Three electrons on a sphere

Three electrons move on a continuous sphere of radius R = 5 bohr. In units of R and ħ²/mR², and with angular momenta l, H = Σ½lᵢ² + ΣV over three pairs, with V = 5/r along the chord r. E is the lowest level of symmetry ²P°.

Bounds are rounded outwards (lower ones down, upper ones up). Gaps come from the printed numbers.

Shells l = 0, 1, 2, 3, … have energies 0, 1, 3, 6, … This symmetry first occurs in the configuration s²p, and has 1, 1, 2, 3, 1, 2, 3, … multiplets at kinetic energies 1, 3, 4, 7, 8, 9, 12, … So r ≤ 2 gives E ≥ 1 + 3 × 2.5 = 8.5.

In Legendre polynomials 1/r = ΣPₖ and r = 4/3 − (4/5)P₁ − (4/21)P₂ − … By exchange symmetry and angular momentum J, that state and the first of some other symmetries have these numbers of pairs.
pair | J | ⟨1/r⟩ = ⟨P₀⟩ + ⟨P₁⟩ + … | ⟨r⟩ | ²P° | ⁴Pᵉ | ²Pᵉ | ²Sᵉ
s², symmetric | 0 | 1 | 4/3 | 1 | 0 | 0 | 0
sp, antisymmetric | 1 | 1 − 1/3 = 2/3 | 8/5 | 3/2 | 2 | 1/2 | 3/2
sp, symmetric | 1 | 1 + 1/3 = 4/3 | 16/15 | 1/2 | 0 | 3/2 | 1/2
p², antisymmetric | 1 | 1 + 0 − 1/5 = 4/5 | 48/35 | 0 | 1 | 1 | 0
p², symmetric | 0 | 1 + 0 + 2/5 = 7/5 | 44/35 | 0 | 0 | 0 | 1
For ²P°, first order is 1 + 5 × (1.0000 + 1.0000 + 0.6667), so E ≤ 14.334. Bazley's V ≥ Π(ΠV⁻¹Π)⁻¹Π, with Π projecting on this configuration, puts 1/⟨r⟩ for ⟨1/r⟩, giving 1 + 5 × (0.7500 + 0.9375 + 0.4688) ≈ 11.782, but the untouched levels start at 3, so only that much is proved.

Projecting V + c on all products under a kinetic cut leaves the others above cut − 3c. For example 1/(V + 11) ≈ 0.0654 − 0.0141P₁ − 0.00919P₂ − 0.00649P₃ − … Against Rayleigh–Ritz there, relative to the Coulomb shift 10.8:
cut | multiplets | c | lower | upper | gap | time
4 | 2 | 0 | 4.000 | 13.181 | 85% | 9 ms
9 | 8 | 0 | 9.000 | 11.842 | 26% | 50 ms
16 | 18 | 1.4 | 11.781 | 11.798 | 0.16% | 0.11 s
27 | 38 | 5 | 11.7854 | 11.7930 | 0.070% | 0.41 s
45 | 82 | 11 | 11.7870 | 11.7915 | 0.042% | 2.1 s
At the last cut c = 0 would give 11.7856. Altogether 11.7870 ≤ E ≤ 11.7915. In the trial state's main configurations, the projected (and trial) state has weight 0.724 (0.720) in s²p, 0.133 (0.134) in p³, 0.112 (0.114) in spd, 0.024 (0.024) in pd² and 0.004 (0.004) in p²f, and its pairs average P₁ ≈ −0.309 (−0.310), P₂ ≈ −0.054 (−0.054) and P₃ ≈ 0.028 (0.028).

The same method encloses those other symmetries' lowest levels.
symmetry | first in | first order | lowest level | against E
⁴Pᵉ | sp² | 2 + 5 × (1.3333 + 0.8000) ≈ 12.667 | [12.1577, 12.1588] | 0.3662 to 0.3718 above
²Pᵉ | sp² | 2 + 5 × (0.3333 + 2.0000 + 0.8000) ≈ 17.667 | [14.078, 14.092] | 2.2865 to 2.3050 above
²Sᵉ | sp² | 2 + 5 × (1.0000 + 0.6667 + 1.4000) ≈ 17.334 | [14.106, 14.134] | 2.3145 to 2.3470 above